Diffusion coefficient of an exclusion process with neighbour-dependent hopping

Each site of an infinite chain is empty (0) or holds a particle (1). Strings of adjacent sites change at these rates:
0100 ⇌ 0010: 1 both ways
0101 ⇌ 0011: 4 both ways
1100 ⇌ 1010: 4 both ways
In equilibrium the sites are independent, and 0, 1 have probabilities 1/3, 2/3. Particles are conserved, so there is no gap: if nothing else is conserved, hydrodynamics predicts that a wave of small wave number k relaxes at the rate Dk². Bound the Green–Kubo coefficient D.

Bounds are rounded outwards (lower ones down, upper ones up). Percentages come from the printed bounds, and the one after “at least” is rounded down.

The density is 2/3, and the particle number's variance per site is χ = 2/9. By the Varadhan–Spohn formula, Dχ is the infimum of ΣPc(d + δG)². The sum is over the forward moves, of probability P, rate c and particle displacement d, and δG is the change in any weighted count G of local patterns. G = 0 gives Dχ ≤ (2/81) + (4/81)(4) + (4/81)(4) = 34/81, so D ≤ 17/9.

Upper bounds. Let N count a pattern, with * for any site. Scaling one count optimally removes b²/A, where b = ΣPc·d·δG and A = ΣPc·δG². For G = N(1*11) − N(11*1), the flux Pc splits by (d, δG) as (1, −1): 1280/6561, (1, 0): 1234/6561, (1, 1): 208/6561, (1, 2): 32/6561. The distinct gains from a pattern of up to 4 sites that contains no 0, alone or less its mirror image:
G | b | A | D ≤
N(1*11) | −56/729 | 344/2187 | 1.721
N(1*11) − N(11*1) | −112/729 | 1616/6561 | 1.458

Lower bounds. Take other reversible rates a, of either sign, on the same moves, such that forward minus backward rates in a window equal h(window less its last site) − h(window less its first). Then ΣPa·δG = 0 for every G, and Cauchy–Schwarz gives Dχ ≥ (ΣPad)²/Σ(Pa²/c).
With each rule padded to 4 sites, take a = 2 for 0100→0010, 1 for 0101→0011, 1 for 1100→1010. Then h = 2[*1*] − [*11] + [1*1] − [11*], where brackets test a pattern. So Dχ ≥ (4/27)²/(10/81), and D ≥ 4/5.
With each rule padded to 6 sites, take a = 2 for 001001→000101, 2 for 101000→100100, 4 for 101001→100101, 1 for 001010→000110, 1 for 001011→000111, 3 for 101010→100110, 3 for 101011→100111, 1 for 011000→010100, 3 for 011001→010101, 1 for 111000→110100, 3 for 111001→110101, and otherwise 0. Then h = 2[**1*1] + [**11*] − 2[**111] − 2[*1**1] + [*1*1*] + 2[*1*11] + [*11**] − 2[*111*] − 2[1**1*] + 2[1*1**] + 2[11*1*] − 2[111**]. So Dχ ≥ (8/27)²/(274/729), and D ≥ 144/137.

Optimizing over all patterns, or all such rates, within a window:
sites | independent choices of a | D ≥ | D ≤ | seconds
2 | – | – | 1.889 | <0.01
3 | – | – | 1.889 | <0.01
4 | 1 | 0.8000 | 1.458 | <0.01
5 | – | – | 1.457 | 0.01
6 | 2 | 1.0512 | 1.423 | 0.03
7 | – | – | 1.418 | 0.1
8 | 5 | 1.319 | 1.411 | 0.6
10 | 14 | 1.369 | – | 1

So 1.369 ≤ D ≤ 1.411, a width of 3.0% of the upper bound. The uncorrelated estimate G = 0 is too high by at least 33%. With the same rates at other densities (a on 8 sites, G on 7):
density | bound from G = 0 | D ≥ | D ≤
2/11 | 1.860 | 1.599 | 1.634
2/5 | 2.280 | 1.571 | 1.718
6/7 | 1.000 | 0.8429 | 0.8564
18/19 | 0.4017 | 0.3767 | 0.3776